Rydberg blockade on a 16-site fragment of the simple cubic lattice, at detuning Δ = −1

Among 16 atoms, the blockaded pairs are 1–2, 1–5, 2–6, 3–4, 3–5, 3–9, 4–6, 4–10, 5–6, 5–7, 5–11, 6–8, 6–12, 7–8, 7–13, 8–14, 9–10, 9–11, 10–12, 11–12, 11–13, 11–15, 12–14, 12–16, 13–14, 15–16. No such pair may be doubly excited. In units of half the Rabi frequency, H = −Σ σˣᵢ − Δk on the allowed configurations, where k counts excited atoms and Δ = −1. Bound the lowest energy E₀.

Bounds, including those on Hψ/ψ, ⟨k⟩ and the cliques' levels, are rounded outwards (lower ones down, upper ones up). Widths come from the printed bounds.

Keeping the blockade only inside the cliques {1,2}, {3,5}, {4,6}, {7,13}, {8,14}, {9,10}, {11,12}, {15,16} enlarges the space, which can only lower the energy. Each clique is then a superatom whose drive grows as √size, with lowest level −(−1 + √(1 + 4×2))/2 = −1, so E₀ ≥ −8×1 = −8.

Off-diagonal elements are ≤ 0, so E₀ ≥ min Hψ/ψ for any ψ > 0 (Barta). The N(k) configurations with k excitations leave at most F(k) atoms free to be excited. Take ψ = 0.5ᵏ. Then Hψ/ψ (last column) is lowest for an excited set that leaves the most free:
k | N | such a set | its free atoms | F | −k/0.5 + k − 0.5F ≥
0 | 1 | {} | {1…16} | 16 | −8
1 | 16 | {1} | {3,4,6…16} | 13 | −7.5
2 | 94 | {1,3} | {6,7,8,10…16} | 10 | −7
3 | 264 | {1,3,10} | {6,7,8,11,13,14,15,16} | 8 | −7
4 | 382 | {1,3,6,10} | {7,11,13,14,15,16} | 6 | −7
5 | 284 | {1,3,6,7,10} | {11,14,15,16} | 4 | −7
6 | 106 | {1,3,6,7,10,14} | {11,15,16} | 3 | −7.5
7 | 20 | {1,3,6,7,10,11,14} | {16} | 1 | −7.5
8 | 2 | {1,3,6,7,10,11,14,16} | {} | 0 | −8
So this ψ gives E₀ ≥ −8.00. From above, ψ = 0.45ᵏ weights the rows by N×0.2025ᵏ, mostly k = 0 (9.1%), k = 1 (29.4%), k = 2 (34.9%), k = 3 (19.9%) and k = 4 (5.8%). The unrounded weights give ⟨k⟩ ≥ 1.869, so E₀ ≤ −(−1 + 2/0.45)⟨k⟩ ≤ −6.43.

Now let ψ be any function of k. Barta gives E₀ ≥ −7.17 if every ratio r(k) = ψ(k+1)/ψ(k) has F(k)r(k) ≤ 7.17 + k − k/r(k−1). Rounding each down:
  r(0) = 7.17/16 → 0.4481
  r(1) = (7.17 + 1 − 1/0.4481)/13 → 0.4567
  r(2) = (7.17 + 2 − 2/0.4567)/10 → 0.479
  r(3) = (7.17 + 3 − 3/0.479)/8 → 0.4883
  r(4) = (7.17 + 4 − 4/0.4883)/6 → 0.4963
  r(5) = (7.17 + 5 − 5/0.4963)/4 → 0.5238
  r(6) = (7.17 + 6 − 6/0.5238)/3 → 0.5717
  r(7) = (7.17 + 7 − 7/0.5717)/1 → 1.9258
and finally 7.17 + 8 − 8/1.9258 ≈ 11 ≥ 0. This is a tridiagonal eigenproblem with squared off-diagonals (k+1)F(k) = 16, 26, 30, 32, 30, 24, 21, 8. Rayleigh's upper bound replaces F(k) by its mean (k+1)N(k+1)/N(k), giving 16, 2²×94/16 ≈ 23.5, 3²×264/94 ≈ 25.3, 4²×382/264 ≈ 23.2, 5²×284/382 ≈ 18.6, 6²×106/284 ≈ 13.4, 7²×20/106 ≈ 9.25, 8²×2/20 ≈ 6.40.

Barta's and Rayleigh's bounds, each optimized separately, with parameters counted after symmetry and widths relative to the 6.5053 that driving provably gains:
  ψ(k), from the two tridiagonal eigenvalues (8 parameters): [−7.1682, −6.4536], 11%
  a factor per excited atom (3 parameters): [−8.0000, −6.4796], 23%
  × a function of k (10 parameters): [−7.0533, −6.4847], 8.7%
  × a factor per free atom (13 parameters, 0.1 s): [−6.6178, −6.5040], 1.7%
  × second-neighbour pair factors (20 parameters, 0.1 s): [−6.5729, −6.5043], 1.1%
  eigenvector (all 1169 configurations): [−6.5054, −6.5053]

Elsewhere ψ(k) gives [−3.45, −3.30] at Δ = −4, [−10.01, −8.68] at Δ = 0, [−20.23, −18.56] at Δ = 2 and [−160.41, −160.31] at Δ = 20. For large Δ the ends approach −8Δ − 8/Δ and −8Δ − 6.40/Δ.